Bose–Hubbard model on the honeycomb lattice at filling 1/2

Each site of the infinite honeycomb lattice holds any number of bosons, n = b†b. A site has 3 neighbours.
H = −Σ_⟨ij⟩ K_ij + Σ u_i, with K_ij = b_i†b_j + h.c. and u = 15n(n − 1).
Bound e, the lowest energy per site at mean density ⟨n⟩ = 1/2.

Bounds and percentage ranges are rounded outwards (lower ends down, upper ends up). Gaps and other percentages come from the printed numbers.

Anderson's bound writes H as a sum of overlapping cluster Hamiltonians h, each at least its lowest level. Single bonds need no chemical potential here. Each h conserves N = Σ n, so small N can be diagonalized (levels at or near the minimum are rounded down, to certified floors). For the tail of large N, h is bounded by a sum of one-site floors, since ±K_ij ≤ n_i + n_j.
A bond has h = −K₁₂ + (1/3)(u₁ + u₂). On |1, 1⟩, |2, 0⟩ (symmetrized) it is [0, −2; −2, 10]. For N = 0…2 the lowest levels are 0, −1.0001, −0.385. For whole n the floor is 5n² − 6n ≥ 9n − 10 on each end, so h ≥ 9N − 20, which is at least 7 from N = 3 on. So e ≥ 3/2 × (−1.0001) ≥ −1.501.

For the star of bonds around a site, let h be 0.53u + 0.26n at the centre, plus the mean of 0.47u + 0.27n − 1.5K over its 3 neighbours. For N = 0…4 the lowest levels are 0, −0.695, −0.8224, −0.665, 0.118. For whole n the floor is 7.95n² − 9.19n ≥ 3n − 4.24 on the centre and 2.35n² − 2.76n ≥ 3n − 3.41 on each of 3 tips, so h ≥ 3N − 14.47, which is at least 0.53 from N = 5 on. The stars add up to H with u replaced by u + 0.53n, so e ≥ −0.265 − 0.8224 ≥ −1.088.

Trial states bound e from above. The best Gutzwiller product of one-site states that was found has probabilities P(0), P(1), … ≈ 0.503, 0.495, 0.002, <0.001, … with |⟨b⟩| = 0.55. From its unrounded amplitudes, on-site energy 0.0794 and hopping −0.9072 give e ≤ −0.827. Products of clusters of 2 sites, holding 1/3 of the bonds, give −0.857. Those of 4 sites, holding 1/2 of the bonds, give −0.873.

In the table, a cluster's bonds first have equal weights within a class, each with its share of its ends. Then each u, n and bond gets its own weight. The chemical potential is optimized for every entry. Sectors up to the listed N are certified one by one, on symmetric states, which hold the lowest level by Perron–Frobenius. A double star is a bond and every bond that touches it. A ball of radius 2 has the sites within two steps of one, and their bonds. Gaps from the reweighted bounds to −0.873 are relative to T = 0.949, the size of the hopping energy in the cluster product.
clusters | sites | N ≤ | states in the largest sector | e ≥ (equal) | e ≥ (reweighted) | gap | seconds
bonds | 2 | 24 | 13 | −1.501 | −1.501 | 66% | 0.07
stars | 4 | 6 | 23 | −1.088 | −1.088 | 23% | 0.07
double stars | 6 | 9 | 364 | −1.040 | −1.024 | 16% | 0.2
hexagons | 6 | 9 | 185 | −1.070 | −1.070 | 21% | 0.05
balls of radius 2 | 10 | 14 | 33412 | −1.011 | −0.982 | 11% | 7

Once averaged over the lattice's symmetries, a state has the same ⟨n⟩, ⟨u⟩ and ⟨K⟩ throughout each class, and reweighting exploits that. The optimum of the equally weighted balls of radius 2 has these uncertified averages:
part | averages | its best share of the class's u or K
α: 1 site of degree 3 | ⟨n⟩ = 0.48, ⟨u⟩ = 0.066 | 0.31
β: 3 sites of degree 3 | ⟨n⟩ = 0.51, ⟨u⟩ = 0.076 | 0.50
γ: 6 sites of degree 1 | ⟨n⟩ = 0.50, ⟨u⟩ = 0.069 | 0.19
3 bonds α–β | ⟨K⟩ = 0.63 | 0.61
6 bonds β–γ | ⟨K⟩ = 0.77 | 0.39
After reweighting, ⟨u⟩ = 0.074 on sites and ⟨K⟩ = 0.70 on bonds. Leaving the weights of n, of u or of the bonds unoptimized gives −0.983, −0.990 or −1.010. With all weights free, also making equivalent sites agree on every P(n) up to n = 4 adds nothing visible. At the reweighted optimum (−0.982) the 10-site cluster has N = 5, and P(n) ≈ 0.503, 0.495, 0.002, <0.001, … on a site of degree 3, against 0.503, 0.495, 0.002, <0.001, … in the cluster product. Thus −0.982 ≤ e ≤ −0.873, and the Gutzwiller bound is too high by 4.8% to 17% of T.

With the hopping scaled by s, using reweighted double stars:
s | e ≥ | Gutzwiller e ≤ | its largest |⟨b⟩|
1/4 | −0.241 | −0.192 | 0.51
1/2 | −0.492 | −0.394 | 0.53
3/4 | −0.753 | −0.605 | 0.54
5/4 | −1.302 | −1.059 | 0.56
3/2 | −1.588 | −1.301 | 0.57
2 | −2.180 | −1.812 | 0.59
As e is concave in s, the true hopping energy at s = 1 is at least (−2.18 + 0.873)/1 = −1.307 and at most (−0.873 + 0.241)/0.75 < −0.842.